Three-index conditions on a few orbitals: H₂CNCCH, (8e, 8o)

The model geometry is planar Cs, with these bond lengths in Å: C1–N 1.26; C2–N 1.30; C2–C3 1.21; C1–H1 1.08; C1–H2 1.09; C3–H3 1.05. Angles: N–C2–C3 180°, C2–C3–H3 180°, C2–N–C1 130°, H1–C1–N 118°, H2–C1–N 125°. Dihedral: C2–N–C1–H1 180°. H is the Coulomb Hamiltonian of 8 electrons in the 8 natural orbitals of a ¹A′ CASSCF/def2-SVP solution, with 10 inner orbitals (10 a′) kept full. This finite model is defined by its integrals in double precision, and its lower bounds say nothing about the continuum.

Orbitals (Cs labels; main atomic weights):
1 (a′): σ(C3–H3); H3 1s 42%, C3 2p 30%
2 (a″): π(C2–N, C2–C3); C2 2p 45%, C3 2p 28%
3 (a′): in-plane π(C2–C3); C3 2p 56%, C2 2p 42%
4 (a″): π(C1–N); C1 2p 39%, N 2p 34%
5 (a″): π*(C1–N); C1 2p 48%, N 2p 25%
6 (a′): in-plane π*(C2–C3); C2 2p 50%, C3 2p 44%
7 (a″): π*(C2–N, C2–C3); C2 2p 42%, C3 2p 31%
8 (a′): σ*(C3–H3); H3 1s 56%, C3 2s 26%

The determinant Φ with occupations |22220000⟩ lies at −169.5567 hartree. E is H's lowest singlet eigenvalue, in millihartree (mEh) from there, and −E will be called the correlation energy. On which orbitals must T1 and T2′ be imposed to mend the DQG lower bound?

Energy bounds are rounded outwards (lower ones down, upper ones up). The gaps and percentages that follow come from the printed numbers.

⟨H⟩ is linear in the one- and two-electron density matrices (the moments), so its minimum under conditions that every state obeys is a lower bound, here certified in interval arithmetic. The minimizing moments are called the optimum. With annihilators a, occupations n = a†a and their total N, ⟨B†B⟩ ≥ 0 for any linear combination B of monomials aa (D), a†a† (Q) or a†a (G). For aaa (T1) or a†aa (T2), the three-electron terms cancel in ⟨B†B + BB†⟩ ≥ 0. T2′ is ⟨B†B + CC†⟩ ≥ 0, where C is of type a†aa and B adds single annihilators to it. The moments are spin-invariant, and obey the sum rules ⟨X(N − 8)⟩ = ⟨XS_z⟩ = 0 for X = 1 or a†a.

Full CI (900 ¹A′ functions) gives a state Ψ with the leading weights |22220000⟩ 0.891, |22202000⟩ 0.029, |21211010⟩ 0.016, |22020200⟩ 0.014, |21120110⟩ 0.0069, |02220002⟩ 0.0060 and occupations 1.981, 1.947, 1.943, 1.901, 0.101, 0.058, 0.052, 0.018. Ψ proves E ≤ −120.782 and is numerically exact, so a lower bound's gap to that is its own slack. DQG gives E ≥ −131.89 in 0.4 s, a gap of 11.108 mEh, or 9.2% of the correlation energy.

Restricted to k orbitals, T1 and T2′ are matrices with one row for each operator, or k(2k² − k + 1) spin-adapted rows. The DQG optimum, with (uncertified) occupations 1.977, 1.941, 1.934, 1.892, 0.112, 0.064, 0.058, 0.023, violates them by over 10⁻⁵ on 13 of the 28 pairs, 53 of the 56 triples and 70 of the 70 quadruples of orbitals. An eigenvalue is the least value of a condition's mean square over B with coefficients of norm 1. Each line below adds the conditions on one of the most violated sets to DQG, or on all sets of a size at once, as separate matrices.
orbitals | rows | lowest eigenvalue | E ≥ | DQG gap closed
{2,8} | 14 | −0.0040 | −131.86 | 0.3%
{2,6} | 14 | −0.0019 | −131.88 | 0.1%
{2,4,5} | 48 | −0.0064 | −131.19 | 6.3%
{1,2,8} | 48 | −0.0055 | −131.67 | 2.0%
{2,6,8} | 48 | −0.0050 | −131.84 | 0.5%
{2,4,5,7} | 116 | −0.012 | −129.54 | 21%
{2,4,5,8} | 116 | −0.0069 | −131.16 | 6.6%
{2,4,5,6} | 116 | −0.0067 | −131.13 | 6.8%
{1,2,4,5} | 116 | −0.0066 | −131.13 | 6.8%
all pairs | 392 | – | −131.72 | 1.5%
all triples | 2688 | – | −130.12 | 16%
all quadruples | 8120 | – | −126.84 | 45%

Now grow the best of those quadruples, 2 [π(C2–N, C2–C3)], 4 [π(C1–N)], 5 [π*(C1–N)] and 7 [π*(C2–N, C2–C3)], by adding each time the orbital that exposes the lowest eigenvalue. The DQG optimum violates T1 on the set. Take B₁ = a₅↑a₂↓a₂↑, B₂ = a₅↑a₄↑a₂↓ and B₃ = a₇↑a₄↑a₂↓ (braces are anticommutators).
rounded mean of | Ψ | DQG
{B₁†, B₁} = n₂↑n₂↓n₅↑ + (1−n₂↑)(1−n₂↓)(1−n₅↑) = 1 − n₂↑ − n₂↓ − n₅↑ + n₂↑n₂↓ + n₂↑n₅↑ + n₂↓n₅↑ | 0.0382 | 0.0440
{B₂†, B₂} = n₂↓n₄↑n₅↑ + (1−n₂↓)(1−n₄↑)(1−n₅↑) | 0.0153 | 0.0145
{B₃†, B₃} = n₂↓n₄↑n₇↑ + (1−n₂↓)(1−n₄↑)(1−n₇↑) | 0.0100 | 0.0023
{B₁†, B₂} = −[n₂↓n₅↑ − (1−n₂↓)(1−n₅↑)]a†₂↑a₄↑ = (1 − n₂↓ − n₅↑)a†₂↑a₄↑ | 0.0079 | 0.0037
{B₁†, B₃} = −[n₂↓ + (1−n₂↓)]a†₂↑a†₅↑a₇↑a₄↑ = −a†₂↑a†₅↑a₇↑a₄↑ | 0.0126 | 0.0116
{B₂†, B₃} = [n₂↓n₄↑ − (1−n₂↓)(1−n₄↑)]a†₅↑a₇↑ = −(1 − n₂↓ − n₄↑)a†₅↑a₇↑ | −0.0049 | −0.0064
For B = B₁ − B₂ − 3B₃, the last column gives ⟨B†B + BB†⟩ = 0.0440 + 0.0145 + 9×0.0023 − 2×0.0037 − 6×0.0116 − 6×0.0064 = −0.0362, against 0.0227 in Ψ.
The DQG optimum violates T2′ on the set. Take B₁ = a†₂↓a₇↑a₄↑, B₂ = a†₄↓a₇↑a₂↑ and B₃ = a†₄↓a₇↑a₄↑.
rounded mean of | Ψ | DQG
{B₁†, B₁} = (1−n₂↓)n₄↑n₇↑ + n₂↓(1−n₄↑)(1−n₇↑) = n₂↓ − n₂↓n₄↑ − n₂↓n₇↑ + n₄↑n₇↑ | 0.0386 | 0.0438
{B₂†, B₂} = n₂↑(1−n₄↓)n₇↑ + (1−n₂↑)n₄↓(1−n₇↑) | 0.0109 | 0.0065
{B₃†, B₃} = n₄↑(1−n₄↓)n₇↑ + (1−n₄↑)n₄↓(1−n₇↑) | 0.0076 | 0.0023
{B₁†, B₂} = −[n₇↑ + (1−n₇↑)]a†₄↑a†₄↓a₂↓a₂↑ = −a†₄↑a†₄↓a₂↓a₂↑ | −0.0114 | −0.0150
{B₁†, B₃} = −[n₄↑n₇↑ − (1−n₄↑)(1−n₇↑)]a†₄↓a₂↓ = (1 − n₄↑ − n₇↑)a†₄↓a₂↓ | −0.0085 | −0.0047
{B₂†, B₃} = [(1−n₄↓)n₇↑ − n₄↓(1−n₇↑)]a†₂↑a₄↑ = −(n₄↓ − n₇↑)a†₂↑a₄↑ | −0.0027 | −0.0036
For B = B₁ + 2B₂ + 2B₃, the last column gives ⟨B†B + BB†⟩ = 0.0438 + 4×0.0065 + 4×0.0023 − 4×0.0150 − 4×0.0047 − 8×0.0036 = −0.0286, against 0.0114 in Ψ. With 116 rows on {2,4,5,7} (0.5 s), E ≥ −129.54: 21% of the DQG gap is closed.

Adding orbital 1, 3, 6 or 8 would expose an eigenvalue of −0.0061, −0.0076, −0.0083 or −0.0044, so 6 [in-plane π*(C2–C3)] is next. The previous optimum violates T1 on the enlarged set. Take B₁ = a₆↓a₅↑a₄↑, B₂ = a₇↑a₆↓a₂↑ and B₃ = a₇↑a₆↑a₂↓, with {B₁†, B₃} = 0.
rounded mean of | Ψ | optimum
{B₁†, B₁} = n₄↑n₅↑n₆↓ + (1−n₄↑)(1−n₅↑)(1−n₆↓) = 1 − n₄↑ − n₅↑ − n₆↓ + n₄↑n₅↑ + n₄↑n₆↓ + n₅↑n₆↓ | 0.0128 | 0.0169
{B₂†, B₂} = n₂↑n₆↓n₇↑ + (1−n₂↑)(1−n₆↓)(1−n₇↑) | 0.0133 | 0.0092
{B₃†, B₃} = n₂↓n₆↑n₇↑ + (1−n₂↓)(1−n₆↑)(1−n₇↑) | 0.0113 | 0.0061
{B₁†, B₂} = −[n₆↓ + (1−n₆↓)]a†₄↑a†₅↑a₇↑a₂↑ = −a†₄↑a†₅↑a₇↑a₂↑ | 0.0114 | 0.0112
{B₂†, B₃} = [n₇↑ + (1−n₇↑)]a†₂↑a†₆↓a₆↑a₂↓ = a†₂↑a†₆↓a₆↑a₂↓ | 0.0019 | 0.0051
For B = B₁ − 2B₂ + B₃, the last column gives ⟨B†B + BB†⟩ = 0.0169 + 4×0.0092 + 0.0061 − 4×0.0112 − 4×0.0051 = −0.0054, against 0.0241 in Ψ.
The previous optimum violates T2′ on the enlarged set. Take B₁ = a†₆↓a₅↑a₂↓, B₂ = a†₆↓a₇↑a₄↓ and B₃ = a†₆↓a₅↑a₄↓.
rounded mean of | Ψ | optimum
{B₁†, B₁} = n₂↓n₅↑(1−n₆↓) + (1−n₂↓)(1−n₅↑)n₆↓ = n₆↓ + n₂↓n₅↑ − n₂↓n₆↓ − n₅↑n₆↓ | 0.0419 | 0.0405
{B₂†, B₂} = n₄↓(1−n₆↓)n₇↑ + (1−n₄↓)n₆↓(1−n₇↑) | 0.0157 | 0.0180
{B₃†, B₃} = n₄↓n₅↑(1−n₆↓) + (1−n₄↓)(1−n₅↑)n₆↓ | 0.0100 | 0.0030
{B₁†, B₂} = [(1−n₆↓) + n₆↓]a†₂↓a†₅↑a₇↑a₄↓ = a†₂↓a†₅↑a₇↑a₄↓ | −0.0171 | −0.0200
{B₁†, B₃} = [n₅↑(1−n₆↓) − (1−n₅↑)n₆↓]a†₂↓a₄↓ = (n₅↑ − n₆↓)a†₂↓a₄↓ | −0.0078 | −0.0050
{B₂†, B₃} = [n₄↓(1−n₆↓) − (1−n₄↓)n₆↓]a†₇↑a₅↑ = (n₄↓ − n₆↓)a†₇↑a₅↑ | −0.0030 | −0.0039
For B = B₁ + 2B₂ + 3B₃, the last column gives ⟨B†B + BB†⟩ = 0.0405 + 4×0.0180 + 9×0.0030 − 4×0.0200 − 6×0.0050 − 12×0.0039 = −0.0173, against 0.0435 in Ψ. With 230 rows on {2,4,5,6,7} (0.5 s), E ≥ −129.18: 24% of the DQG gap is closed.

Adding orbital 1, 3 or 8 would expose an eigenvalue of −0.0072, −0.0046 or −0.0056, so 1 [σ(C3–H3)] is next. The previous optimum violates T1 on the enlarged set. Take B₁ = a₆↑a₄↑a₁↑, B₂ = a₆↑a₂↑a₁↑, B₃ = a₇↑a₅↑a₄↑ and B₄ = a₇↑a₅↑a₂↑, with {B₁†, B₄} = {B₂†, B₃} = 0.
rounded mean of | Ψ | optimum
{B₁†, B₁} = n₁↑n₄↑n₆↑ + (1−n₁↑)(1−n₄↑)(1−n₆↑) = 1 − n₁↑ − n₄↑ − n₆↑ + n₁↑n₄↑ + n₁↑n₆↑ + n₄↑n₆↑ | 0.025277 | 0.028913
{B₂†, B₂} = n₁↑n₂↑n₆↑ + (1−n₁↑)(1−n₂↑)(1−n₆↑) | 0.024246 | 0.028196
{B₃†, B₃} = n₄↑n₅↑n₇↑ + (1−n₄↑)(1−n₅↑)(1−n₇↑) | 0.000589 | 0.000477
{B₄†, B₄} = n₂↑n₅↑n₇↑ + (1−n₂↑)(1−n₅↑)(1−n₇↑) | 0.000944 | 0.000451
{B₁†, B₂} = [n₁↑n₆↑ − (1−n₁↑)(1−n₆↑)]a†₄↑a₂↑ = −(1 − n₁↑ − n₆↑)a†₄↑a₂↑ | 0.002025 | 0.004013
{B₁†, B₃} = −[n₄↑ + (1−n₄↑)]a†₁↑a†₆↑a₇↑a₅↑ = −a†₁↑a†₆↑a₇↑a₅↑ | 0.000007 | 0.001262
{B₂†, B₄} = −[n₂↑ + (1−n₂↑)]a†₁↑a†₆↑a₇↑a₅↑ = −a†₁↑a†₆↑a₇↑a₅↑ | 0.000007 | 0.001262
{B₃†, B₄} = [n₅↑n₇↑ − (1−n₅↑)(1−n₇↑)]a†₄↑a₂↑ = −(1 − n₅↑ − n₇↑)a†₄↑a₂↑ | −0.000724 | −0.000440
For B = B₁ + B₂ − 18B₃ − 19B₄, the last column gives ⟨B†B + BB†⟩ = 0.028913 + 0.028196 + 324×0.000477 + 361×0.000451 + 2×0.004013 − 36×0.001262 − 38×0.001262 − 684×0.000440 = −0.011854, against 0.089459 in Ψ.
The previous optimum violates T2′ on the enlarged set. For B = a†₁↓a₅↓a₁↑, {B†, B} = n₁↑(1−n₁↓)n₅↓ + (1−n₁↑)n₁↓(1−n₅↓) = n₁↓ − n₁↑n₁↓ + n₁↑n₅↓ − n₁↓n₅↓ has the mean 0.0021 in Ψ, but −0.0005 in that optimum. With 402 rows on {1,2,4,5,6,7} (0.9 s), E ≥ −128.70: 29% of the DQG gap is closed.

Adding orbital 3 or 8 would expose an eigenvalue of −0.0051 or −0.0062, so 8 [σ*(C3–H3)] is next. With 644 rows on {1,2,4,5,6,7,8} (2.2 s), E ≥ −125.65: 56% of the DQG gap is closed.

Orbital 3 [in-plane π(C2–C3)] comes last. With 968 rows on {1,2,3,4,5,6,7,8} (5.6 s), E ≥ −121.498: 94% of the DQG gap is closed, and 0.716 mEh (0.59% of the correlation energy) is left.

So 7 of the 8 orbitals, with 67% of the rows, bring 60% of what all 8 gain.